Weighted Anderson clusters for the spin-3/2 Heisenberg J₁–J₂ chain with biquadratic exchange

Each site n ∈ ℤ has a spin Sₙ of length 3/2 (ħ = 1), and

H = Σₙ [Sₙ·Sₙ₊₁ + 1.5 Sₙ·Sₙ₊₂ + 0.5 (Sₙ·Sₙ₊₁)² + 0.75 (Sₙ·Sₙ₊₂)²].

Bound the ground-state energy per site, e, by sharing each coupling among its copies in a finite cluster, equally and then optimally.

Gaps come from the printed, rounded bounds.

If the translates of K add up to H, then e is at least K's lowest level. All bounds are verified and rounded outwards. On S₁S₂S₃, equal shares give

K = (1/2) (S₁·S₂ + S₂·S₃) + (3/2) S₁·S₃ + (1/4) [(S₁·S₂)² + (S₂·S₃)²] + (3/4) (S₁·S₃)².

For total spin ½, with S₁ + S₂ of length 1 or 2, the matrix is [[21/64, 3√3/8], [3√3/8, 69/64]]. The sectors of K begin at −3/64 ≈ −0.047 for total spin ½ (2 multiplets), 0.122 for 3/2 (4), 93/64 ≈ 1.453 for 5/2 (3), 177/64 ≈ 2.766 for 7/2 (2) and 765/64 ≈ 11.953 for 9/2 (1). So e ≥ −3/64.

On S₁…S₅, equal shares give

K = (1/4) [S₁·S₂ + S₂·S₃ + S₃·S₄ + S₄·S₅ + (S₁·S₃)² + (S₂·S₄)² + (S₃·S₅)²] + (1/2) (S₁·S₃ + S₂·S₄ + S₃·S₅) + (1/8) [(S₁·S₂)² + (S₂·S₃)² + (S₃·S₄)² + (S₄·S₅)²].

The lowest sectors of K begin at 0.993 for total spin ½ (20 multiplets), 0.979 for 3/2 (34), 1.529 for 5/2 (36) and 1.987 for 7/2 (30). So e ≥ 0.979.

The lowest multiplet has ⟨S₁·S₂⟩ = −1.53, ⟨S₂·S₃⟩ = −1.17, ⟨S₃·S₄⟩ = −1.17 and ⟨S₄·S₅⟩ = −1.53; ⟨S₁·S₃⟩ = −1.271, ⟨S₂·S₄⟩ = −1.292 and ⟨S₃·S₅⟩ = −1.271; ⟨(S₁·S₂)²⟩ = 3.94, ⟨(S₂·S₃)²⟩ = 4.00, ⟨(S₃·S₄)²⟩ = 4.00 and ⟨(S₄·S₅)²⟩ = 3.94; ⟨(S₁·S₃)²⟩ = 3.23, ⟨(S₂·S₄)²⟩ = 2.59 and ⟨(S₃·S₅)²⟩ = 3.23. To first order, moving part of a positive coupling to a copy with a higher mean raises the level. Optimizing and rounding gives

K = 0.12 S₁·S₂ + 0.38 S₂·S₃ + 0.38 S₃·S₄ + 0.12 S₄·S₅ + 0.64 S₁·S₃ + 0.22 S₂·S₄ + 0.64 S₃·S₅ + 0.08 (S₁·S₂)² + 0.17 (S₂·S₃)² + 0.17 (S₃·S₄)² + 0.08 (S₄·S₅)² + 0.32 (S₁·S₃)² + 0.11 (S₂·S₄)² + 0.32 (S₃·S₅)².

The lowest sectors of K begin at 1.140 for total spin ½, 1.096 for 3/2, 1.410 for 5/2 and 1.846 for 7/2. So e ≥ 1.096. This cluster's 1.108 in the table below uses the shares before rounding.

Matrix-product states of bond dimension χ give e ≤ 2.665 (χ = 2), 2.029 (χ = 4), 1.844 (χ = 8), 1.773 (χ = 16), 1.734 (χ = 32) and 1.724 (χ = 48). The table has each cluster's lower bound with equal shares, that level's total spin, and the bound with optimized shares. A gap is the distance to 1.724 as a fraction of that bound's depth below the infinite-temperature energy of 375/64.

cluster | states | equal shares | total spin | gap | optimized | gap | time
S₁S₂S₃ | 64 | −3/64 | ½ | 43% | −3/64 | 43% | 0.02 s
S₁…S₄ | 256 | 0.105 | 0 | 39% | 0.121 | 39% | 0.05 s
S₁…S₅ | 1024 | 0.979 | 3/2 | 18% | 1.108 | 15% | 0.2 s
S₁…S₆ | 4096 | 1.133 | 1 | 14% | 1.292 | 10% | 1 s
S₁…S₇ | 16384 | 1.247 | 3/2 | 12% | 1.447 | 6.7% | 5 s

So 1.447 ≤ e ≤ 1.724. The lower bound comes from the row S₁…S₇, by a separate certificate that is not printed. On S₁…S₆ optimizing gains 0.159. With the rest kept equal, reweighting Sₙ·Sₙ₊₁ alone recovers 62% of the unrounded gain; Sₙ·Sₙ₊₂ alone, 22%; (Sₙ·Sₙ₊₁)² alone, 0.6%; (Sₙ·Sₙ₊₂)² alone, 18% (separate gains need not add up).

On S₁…S₇, the rounded shares below, listed from left to right, prove e ≥ 1.446. This cluster's 1.447 in the table above uses the shares before rounding. At the optimum, some state of the lowest level gives all copies of a term one mean. The means are uncertified.

term | copies' means at equal shares | new shares | common mean at the optimum | trial state
Sₙ·Sₙ₊₁ | −1.63, −1.53, −0.73, −0.73, −1.53, −1.63 | 0.01, 0.18, 0.31, 0.31, 0.18, 0.01 | −1.250 | −1.222
Sₙ·Sₙ₊₂ | −1.12, −1.25, −1.43, −1.25, −1.12 | 0.27, 0.23, 0.5, 0.23, 0.27 | −1.205 | −1.238
(Sₙ·Sₙ₊₁)² | 4.35, 4.69, 4.49, 4.49, 4.69, 4.35 | 0.03, 0.1, 0.12, 0.12, 0.1, 0.03 | 4.343 | 4.170
(Sₙ·Sₙ₊₂)² | 2.34, 2.93, 3.73, 2.93, 2.34 | 0.15, 0.11, 0.23, 0.11, 0.15 | 3.112 | 3.622

Periodic rings have the uncertified energies per site 1.5716 for 6 sites (inside [1.447, 1.724]), 1.7714 for 7 (above) and 1.6048 for 8 (inside).